Two-electron density-matrix bounds for the chloromethyl anion (H₂CCl⁻), (8e, 7o)

The model geometry is Cs, with these bond lengths in Å: C–Cl 1.95; each C–H 1.12. Angles: H1–C–H2 100°, H1–C–Cl 97°. H is the Coulomb Hamiltonian of 8 electrons in the 7 natural orbitals of a ¹A′ CASSCF/cc-pVDZ solution, with 9 inner orbitals (7 a′, 2 a″) kept full. This finite model is defined by its integrals in double precision, and its lower bounds say nothing about the continuum.

Orbitals (Cs labels; main atomic weights):
1 (a′): on C; C 2s 67%, C 2p 17%
2 (a′): σ(C–H); C 2p 54%, H 1s 41%
3 (a′): σ(C–Cl); Cl 3p 65%, C 2p 33%
4 (a″): σ(C–H); C 2p 50%, H 1s 50%
5 (a′): σ*(C–Cl); C 2p 67%, Cl 3p 24%
6 (a″): σ*(C–H); H 1s 48%, C 2p 45%
7 (a′): σ*(C–H); H 1s 48%, C 2p 24%

The determinant Φ with occupations |2222000⟩ lies at −498.4543 hartree. E is H's lowest singlet eigenvalue, in millihartree (mEh) from there, and −E will be called the correlation energy. How closely does each positivity condition bound E, and what does it forbid?

Energy bounds are rounded outwards (lower ones down, upper ones up). The gaps and percentages that follow come from the printed numbers, and are rounded down where marked ≥.

⟨H⟩ is linear in the one- and two-electron density matrices (the moments), so its minimum under conditions that every state obeys is a lower bound, here certified in interval arithmetic. The minimizing moments are called the optimum. With annihilators a, occupations n = a†a and their total N, ⟨B†B⟩ ≥ 0 for any linear combination B of monomials aa (D), a†a† (Q) or a†a (G). For aaa (T1) or a†aa (T2), the three-electron terms cancel in ⟨B†B + BB†⟩ ≥ 0. The moments are spin-invariant, and obey the sum rules ⟨X(N − 8)⟩ = ⟨XS_z⟩ = 0 for X = 1 or a†a. So the 8 electrons form 10 singlet and 18 triplet pairs, and the 6 holes 6 and 9. The 365 distinct moments fill blocks of these sizes.
operators | A′ | A″
D, Q, spin 0 | 18 | 10
D, Q, spin 1 | 11 | 10
G, spin 0 | 29 | 20
G, spin 1 | 29 | 20
T1, spin 1/2 | 60 | 52
T1, spin 3/2 | 15 | 20
T2, spin 1/2 | 185 | 158
T2, spin 3/2 | 75 | 72

H couples Φ by V = 108 mEh to a function with occupations |2202200⟩ that lies Δ = 1010 above it, so those two alone reach about Δ/2 − √(V² + Δ²/4) = −11. Full CI (260 ¹A′ functions) gives a state Ψ with the leading weights |2222000⟩ 0.959, |2202200⟩ 0.0099, |2121011⟩ 0.0087, |2220020⟩ 0.0051, |2022002⟩ 0.0043, |0222200⟩ 0.0035 and occupations 1.989, 1.978, 1.975, 1.975, 0.034, 0.025, 0.024. Ψ proves E ≤ −61.2352 and is numerically exact, so a lower bound's gap to that is its own slack. Among cheaper upper bounds, CISD (51 functions) gives −58.9, CISDT (134 functions) gives −59.64 and CISDTQ (222 functions) gives −61.188.

In the ladder, Pauli caps each spin orbital at one electron. An eigenvalue is the least value of a condition's mean square over B with coefficients of norm 1, and the last column has those below −10⁻⁵ of the next two conditions, at each optimum.
conditions | E ≥ | gap | gap over −E | seconds | eigenvalues
D | −3252 | 3190.7648 | 5211% | 0.04 | Q −2.9, G −11
D+Pauli | −2215 | 2153.7648 | 3517% | 0.04 | Q −1.0, G −4.1
DQ | −227.0 | 165.7648 | 271% | 0.06 | G −0.65, T1 −0.13
DG | −80.58 | 19.3448 | 32% | 0.08 | Q −0.043, T1 −0.036
DQG | −67.95 | 6.7148 | 11% | 0.1 | T1 −0.0057, T2 −0.0074
DQG+T1 | −63.76 | 2.5248 | 4.1% | 0.2 | T2 −0.0023
DQG+T2 | −61.3941 | 0.1589 | 0.26% | 1.2 | T1 −0.00003
DQG+T1+T2 | −61.3924 | 0.1572 | 0.26% | 1.4 | –

D alone lets orbital 3 [σ(C–Cl)] hold 3.21 electrons, and Pauli closes 33% of the D gap.

The D+Pauli optimum violates Q, for example on orbitals 2, 4 [σ(C–H)] and 5 [σ*(C–Cl)]. Take B₁ = a†₄↑a†₅↑ and B₂ = a†₂↑a†₄↑.
rounded mean of | Ψ | D+Pauli
B₁†B₁ = (1−n₄↑)(1−n₅↑) = 1 − n₄↑ − n₅↑ + n₄↑n₅↑ | 0.012 | −0.030
B₂†B₂ = (1−n₂↑)(1−n₄↑) = 1 − n₂↑ − n₄↑ + n₂↑n₄↑ | 0.000 | −0.142
B₁†B₂ = (1 − n₄↑)a†₂↑a₅↑ | 0.000 | 0.466
The last column's −0.142 for B₂ is already impossible, and the cross term makes it worse. For B = B₁ − B₂, ⟨B†B⟩ = −0.030 − 0.142 − 2×0.466 = −1.104, against 0.012 in Ψ. In all, Q closes 92% of the D+Pauli gap. Imposing this 2×2 block alone gives E ≥ −2158, or 2.9% of the gain from Q. All of Q on these 3 orbitals gives E ≥ −2090, or 6.3% of that gain.

The DQ optimum violates G, for example on orbitals 2, 4 [σ(C–H)] and 6, 7 [σ*(C–H)]. Take B₁ = a†₆↓a₄↓, B₂ = a†₂↑a₇↑ and B₃ = a†₄↑a₆↑.
rounded mean of | Ψ | DQ
B₁†B₁ = n₄↓(1−n₆↓) = n₄↓ − n₄↓n₆↓ | 0.984 | 0.951
B₂†B₂ = (1−n₂↑)n₇↑ = n₇↑ − n₂↑n₇↑ | 0.009 | 0.048
B₃†B₃ = (1−n₄↑)n₆↑ = n₆↑ − n₄↑n₆↑ | 0.010 | 0.048
B₁†B₂ = a†₄↓a₆↓a†₂↑a₇↑ = −a†₂↑a†₄↓a₇↑a₆↓ | −0.053 | −0.215
B₁†B₃ = a†₄↓a₆↓a†₄↑a₆↑ = a†₄↑a†₄↓a₆↓a₆↑ | −0.072 | −0.221
B₂†B₃ = a†₇↑a₂↑a†₄↑a₆↑ = −a†₄↑a†₇↑a₆↑a₂↑ | 0.008 | 0.000
For B = B₁ + 2B₂ + 2B₃, the last column gives ⟨B†B⟩ = 0.951 + 4×0.048 + 4×0.048 − 4×0.215 − 4×0.221 + 8×0.000 = −0.409, against 0.624 in Ψ. In all, G closes 96% of the DQ gap. Imposing this 3×3 block alone gives E ≥ −211.3, or 9.9% of the gain from G. All of G on these 4 orbitals gives E ≥ −167.6, or 37% of that gain.

The DG optimum violates Q, for example on orbitals 1 [on C], 3 [σ(C–Cl)] and 5 [σ*(C–Cl)]. Take B₁ = a†₅↑a†₅↓, B₂ = a†₃↑a†₃↓ and B₃ = a†₁↑a†₁↓.
rounded mean of | Ψ | DG
B₁†B₁ = (1−n₅↑)(1−n₅↓) = 1 − n₅↑ − n₅↓ + n₅↑n₅↓ | 0.980 | 0.964
B₂†B₂ = (1−n₃↑)(1−n₃↓) = 1 − n₃↑ − n₃↓ + n₃↑n₃↓ | 0.011 | 0.012
B₃†B₃ = (1−n₁↑)(1−n₁↓) = 1 − n₁↑ − n₁↓ + n₁↑n₁↓ | 0.005 | 0.009
B₁†B₂ = a₅↓a₅↑a†₃↑a†₃↓ = a†₃↑a†₃↓a₅↓a₅↑ | −0.099 | −0.130
B₁†B₃ = a₅↓a₅↑a†₁↑a†₁↓ = a†₁↑a†₁↓a₅↓a₅↑ | −0.060 | −0.115
B₂†B₃ = a₃↓a₃↑a†₁↑a†₁↓ = a†₁↑a†₁↓a₃↓a₃↑ | 0.006 | 0.000
For B = B₁ + 3B₂ + 3B₃, the last column gives ⟨B†B⟩ = 0.964 + 9×0.012 + 9×0.009 − 6×0.130 − 6×0.115 + 18×0.000 = −0.317, against 0.278 in Ψ. In all, Q closes 65% of the DG gap. Imposing this 3×3 block alone gives E ≥ −78.00, or 20% of the gain from Q. All of Q on these 3 orbitals gives E ≥ −77.47, or 25% of that gain.

The DQG optimum violates T1, for example on orbitals 1 [on C], 4 [σ(C–H)], 5 [σ*(C–Cl)] and 6 [σ*(C–H)]. Take B₁ = a₆↓a₆↑a₅↑ and B₂ = a₆↑a₄↑a₁↓ (braces are anticommutators).
rounded mean of | Ψ | DQG
{B₁†, B₁} = n₅↑n₆↑n₆↓ + (1−n₅↑)(1−n₆↑)(1−n₆↓) = 1 − n₅↑ − n₆↑ − n₆↓ + n₅↑n₆↑ + n₅↑n₆↓ + n₆↑n₆↓ | 0.9662 | 0.9696
{B₂†, B₂} = n₁↓n₄↑n₆↑ + (1−n₁↓)(1−n₄↑)(1−n₆↑) | 0.0024 | −0.0004
{B₁†, B₂} = −[n₆↑ + (1−n₆↑)]a†₅↑a†₆↓a₄↑a₁↓ = −a†₅↑a†₆↓a₄↑a₁↓ | −0.0081 | −0.0289
The last column's −0.0004 for B₂ is already impossible, and the cross term makes it worse. For B = B₁ + 20B₂, ⟨B†B + BB†⟩ = 0.9696 − 400×0.0004 − 40×0.0289 = −0.3464, against 1.6022 in Ψ. In all, T1 closes 62% of the DQG gap. Imposing this 2×2 block alone gives E ≥ −67.89, or 1.4% of the gain from T1. All of T1 on these 4 orbitals gives E ≥ −67.77, or 4.3% of that gain.

The DQG optimum violates T2, for example on orbitals 1 [on C], 2 [σ(C–H)] and 7 [σ*(C–H)]. Take B₁ = a†₁↓a₇↑a₂↑ and B₂ = a†₁↓a₇↑a₁↑.
rounded mean of | Ψ | DQG
{B₁†, B₁} = (1−n₁↓)n₂↑n₇↑ + n₁↓(1−n₂↑)(1−n₇↑) = n₁↓ − n₁↓n₂↑ − n₁↓n₇↑ + n₂↑n₇↑ | 0.0028 | 0.0013
{B₂†, B₂} = n₁↑(1−n₁↓)n₇↑ + (1−n₁↑)n₁↓(1−n₇↑) | 0.0010 | 0.0006
{B₁†, B₂} = [(1−n₁↓)n₇↑ − n₁↓(1−n₇↑)]a†₂↑a₁↑ = −(n₁↓ − n₇↑)a†₂↑a₁↑ | −0.0002 | −0.0020
In the last column the cross term's size exceeds the Cauchy–Schwarz limit √(0.0013×0.0006) = 0.0009. For B = B₁ + B₂, ⟨B†B + BB†⟩ = 0.0013 + 0.0006 − 2×0.0020 = −0.0021, against 0.0034 in Ψ. In all, T2 closes 98% of the DQG gap. Imposing this 2×2 block alone gives E ≥ −67.88, or 1.1% of the gain from T2. All of T2 on these 3 orbitals gives E ≥ −67.64, or 4.7% of that gain.

The DQG+T1 optimum violates T2, for example on orbitals 3 [σ(C–Cl)], 5 [σ*(C–Cl)] and 6, 7 [σ*(C–H)]. Take B₁ = a†₇↓a₇↑a₅↑, B₂ = a†₆↓a₆↑a₅↑ and B₃ = a†₃↓a₅↑a₃↑.
rounded mean of | Ψ | DQG+T1
{B₁†, B₁} = n₅↑n₇↑(1−n₇↓) + (1−n₅↑)(1−n₇↑)n₇↓ = n₇↓ + n₅↑n₇↑ − n₅↑n₇↓ − n₇↑n₇↓ | 0.00508 | 0.00429
{B₂†, B₂} = n₅↑n₆↑(1−n₆↓) + (1−n₅↑)(1−n₆↑)n₆↓ | 0.00517 | 0.00395
{B₃†, B₃} = n₃↑(1−n₃↓)n₅↑ + (1−n₃↑)n₃↓(1−n₅↑) | 0.00058 | 0.00072
{B₁†, B₂} = [n₅↑ + (1−n₅↑)]a†₆↓a†₇↑a₇↓a₆↑ = a†₆↓a†₇↑a₇↓a₆↑ | −0.00400 | −0.00386
{B₁†, B₃} = −[n₅↑ + (1−n₅↑)]a†₃↓a†₇↑a₇↓a₃↑ = −a†₃↓a†₇↑a₇↓a₃↑ | −0.00012 | −0.00061
{B₂†, B₃} = −[n₅↑ + (1−n₅↑)]a†₃↓a†₆↑a₆↓a₃↑ = −a†₃↓a†₆↑a₆↓a₃↑ | −0.00022 | −0.00067
For B = B₁ + B₂ + B₃, the last column gives ⟨B†B + BB†⟩ = 0.00429 + 0.00395 + 0.00072 − 2×0.00386 − 2×0.00061 − 2×0.00067 = −0.00132, against 0.00215 in Ψ. In all, T2 closes 94% of the DQG+T1 gap. Imposing this 3×3 block alone gives E ≥ −63.73, or 1.3% of the gain from T2. All of T2 on these 4 orbitals gives E ≥ −63.71, or 2.1% of that gain.

The optima's moments, here and above, are uncertified. In this selection, n with no arrow counts both spins, and S is an orbital's spin.
rounded mean of | Ψ | DQG+T1+T2 | DQG+T1 | DQG | DQ
n₁ | 1.989 | 1.989 | 1.987 | 1.983 | 1.978
n₂ | 1.978 | 1.977 | 1.975 | 1.974 | 1.903
n₃, n₄ | 1.975 | 1.975 | 1.973 | 1.972 | 1.903
n₅ | 0.034 | 0.035 | 0.038 | 0.044 | 0.120
n₆ | 0.025 | 0.026 | 0.028 | 0.029 | 0.097
n₇ | 0.024 | 0.024 | 0.026 | 0.026 | 0.097
a†₅↑a†₅↓a₃↓a₃↑ | −0.099 | −0.100 | −0.102 | −0.104 | −0.210
a†₆↑a†₆↓a₄↓a₄↑ | −0.072 | −0.073 | −0.076 | −0.078 | −0.221
a†₇↑a†₇↓a₂↓a₂↑ | −0.066 | −0.066 | −0.069 | −0.071 | −0.209
S₆·S₇ | −0.006 | −0.006 | −0.006 | −0.005 | 0.000
S₂·S₄ | −0.006 | −0.006 | −0.006 | −0.006 | −0.002

So −61.3924 ≤ E ≤ −61.2352. CISD provably holds at least 58.9/67.95 ≥ 86.6% of the correlation energy by DQG, and 58.9/61.3924 ≥ 95.9% by DQG+T1+T2.